Handy–Bessis bounds for the asymmetric double well x⁴ − 5x² − 0.5x

A particle on the whole line has H = ½p² + V, with V = x⁴ − 5x² − 0.5x and ħ = m = 1. V has a local minimum of −7.05 at x ≈ 1.61; a local minimum of −5.47 at x ≈ −1.56; a local maximum of 0.0125 at x ≈ −0.0501. Bound the lowest level, E₀.

Bounds, including derived ones, are rounded outwards (lower ones down, upper ones up). Widths come from the printed numbers.

The lowest state has no node, so μₜ = ∫xᵗψ dx are the moments of a positive measure. For a test function h, (H − E)h = R with
  R = −0.5h″ + (x⁴ − 5x² − 0.5x − E)h.
At E = E₀, ∫Rψ dx = 0. Taking h = xᵗ gives
  μₜ₊₄ − 5μₜ₊₂ − 0.5μₜ₊₁ − Eμₜ − 0.5t(t − 1)μₜ₋₂ = 0
With μ₀ = 1, in terms of E, μ₁, μ₂ and μ₃,
  μ₄ = E + 0.5μ₁ + 5μ₂
  μ₅ = Eμ₁ + 0.5μ₂ + 5μ₃
  μ₆ = 1 + 5E + 2.5μ₁ + 25μ₂ + Eμ₂ + 0.5μ₃
  μ₇ = 0.5E + 3.25μ₁ + 5Eμ₁ + 5μ₂ + 25μ₃ + Eμ₃

Their Hankel matrix must be positive. For instance,
  μ₂μ₄ − μ₃² = Eμ₂ + 0.5μ₁μ₂ + 5μ₂² − μ₃² ≥ 0
  μ₄μ₆ − μ₅² = E + 5E² + 0.5μ₁ + 5Eμ₁ + 5μ₂ + 50Eμ₂ + E²μ₂ + 0.5Eμ₃ + 1.25μ₁² − E²μ₁² + 25μ₁μ₂ − 0.5Eμ₁μ₂ + 0.25μ₁μ₃ − 10Eμ₁μ₃ + 124.75μ₂² + 5Eμ₂² − 2.5μ₂μ₃ − 25μ₃² ≥ 0
Where that fails, some h has R > 0, which the integral above forbids at E₀. At E = −6,
  h = x⁶ − 100x³ + 300x² − 260x + 114
  h″ = 30x⁴ − 600x + 600
  R = x¹⁰ − 5x⁸ − 100.5x⁷ + 306x⁶ + 240x⁵ − 1351x⁴ + 550x³ + 1360x² − 1317x + 384
R is positive, with minimum 4.0 at x ≈ 1.56. As h > 0 too, the local energy E + R/h exceeds E, and E₀ > −6 (Barta).
The table has the best bounds found as more moments are used, each with an exactly checked h. Diagonalization guides the search for E. The interval's width is relative to the first excitation energy, E₁ − E₀ ≈ 1.45.

moments up to | matrix size | E₀ | width | seconds
x⁴ | 3 | ≥ −7.05 | — | 0.02
x⁶ | 4 | ≥ −7.05 | — | 0.02
x⁸ | 5 | ≥ −6.09 | — | 0.02
x¹⁰ | 6 | [−5.62, 0.27] | 4.1 | 0.04
x¹² | 7 | [−5.61, −2.26] | 2.3 | 0.04
x¹⁴ | 8 | [−5.13, −4.21] | 0.63 | 0.04
x¹⁶ | 9 | [−5.04, −4.38] | 0.46 | 0.05
x²⁰ | 11 | [−4.911, −4.78] | 0.090 | 0.08
x²⁴ | 13 | [−4.883, −4.854] | 0.020 | 0.1
x²⁸ | 15 | [−4.8669, −4.8606] | 0.0043 | 0.1
x³² | 17 | [−4.86385, −4.8626] | 8.6×10⁻⁴ | 0.2
x⁴⁰ | 21 | [−4.863522, −4.863478] | 3.0×10⁻⁵ | 0.3

Any positive factor may multiply both the measure and the test function, which changes the recursion. With moments up to x²⁰, and factors scaled to the diagonalized state's size:

factor | E₀ | width
exp(−0.04x²) | [−4.910, −4.79] | 0.083
exp(−0.1x²) | [−4.910, −4.818] | 0.063
exp(−0.3x²) | [−4.900, −4.848] | 0.036

With the factor exp(−0.3x²),
  R = −0.5h″ + 0.6xh′ + (x⁴ − 5.18x² − 0.5x + 0.3 − E)h
  μₜ₊₄ − 5.18μₜ₊₂ − 0.5μₜ₊₁ + [0.3(2t + 1) − E]μₜ − 0.5t(t − 1)μₜ₋₂ = 0
At E = −5.3,
  h = x⁸ − 13x⁶ + 60x⁴ − 60x³ + 60x² − 24x + 14
  h′ = 8x⁷ − 78x⁵ + 240x³ − 180x² + 120x − 24
  h″ = 56x⁶ − 390x⁴ + 720x² − 360x + 120
  R = x¹² − 18.18x¹⁰ − 0.5x⁹ + 137.74x⁸ − 53.5x⁷ − 398.4x⁶ + 256.8x⁵ + 408.2x⁴ − 349.68x³ − 12.52x² + 24.2x + 18.4
R is positive, with minimum 2.8 at x ≈ 1.53. Also h > 0, so E₀ > −5.3.

moments up to | E₀ with this factor | width | seconds
x⁴ | ≥ −7.23 | — | 0.02
x⁶ | [−6.41, 0.46] | 4.7 | 0.02
x⁸ | [−6.12, −1.78] | 3.0 | 0.02
x¹⁰ | [−5.61, −1.91] | 2.6 | 0.03
x¹² | [−5.21, −1.91] | 2.3 | 0.04
x¹⁴ | [−5.16, −4.70] | 0.32 | 0.03
x¹⁶ | [−4.97, −4.70] | 0.19 | 0.04
x²⁰ | [−4.900, −4.848] | 0.036 | 0.05
x²⁴ | [−4.8673, −4.857] | 0.0071 | 0.08
x²⁸ | [−4.8642, −4.8623] | 0.0013 | 0.1
x³² | [−4.86371, −4.86341] | 2.1×10⁻⁴ | 0.2
x⁴⁰ | [−4.8634926, −4.863485] | 5.2×10⁻⁶ | 0.3

E₀ is concave in the coefficient of x⁴ in V, with slope ⟨x⁴⟩. The same method gives E₀ ≥ −4.9297095 at 0.99 and E₀ ≥ −4.7985899 at 1.01. The chords to E₀ ≤ −4.863485 at 1 put ⟨x⁴⟩ in [6.48, 6.63], and diagonalization gives 6.56.

Let E* be the lowest level for V = x⁴ − 5x² − 0.25x. With test functions exp(−0.3x²) h,
  R = −0.5h″ + 0.6xh′ + (x⁴ − 5.18x² − 0.25x + 0.3 − E)h
  μₜ₊₄ − 5.18μₜ₊₂ − 0.25μₜ₊₁ + [0.3(2t + 1) − E]μₜ − 0.5t(t − 1)μₜ₋₂ = 0
  μ₄ = −0.3 + E + 0.25μ₁ + 5.18μ₂
  μ₅ = −0.9μ₁ + Eμ₁ + 0.25μ₂ + 5.18μ₃
  μ₆ = (−2770 + 25900E + 6475μ₁ + 126662μ₂ + 5000Eμ₂ + 1250μ₃)/5000
At E = −6,
  h = x⁴ − 20x³ + 200x² − 100x + 50
  h′ = 4x³ − 60x² + 400x − 100
  h″ = 12x² − 120x + 400
  R = x⁸ − 20x⁷ + 194.82x⁶ + 3.35x⁵ − 972.3x⁴ + 306x³ + 1260x² − 642.5x + 115
R is positive, with minimum 3.5 at x ≈ 1.59. Also h > 0, so E* > −6.
Moments up to x⁴⁰ put E* in [−4.4934326, −4.493424], and E* − E₀ in [0.3700524, 0.3700686].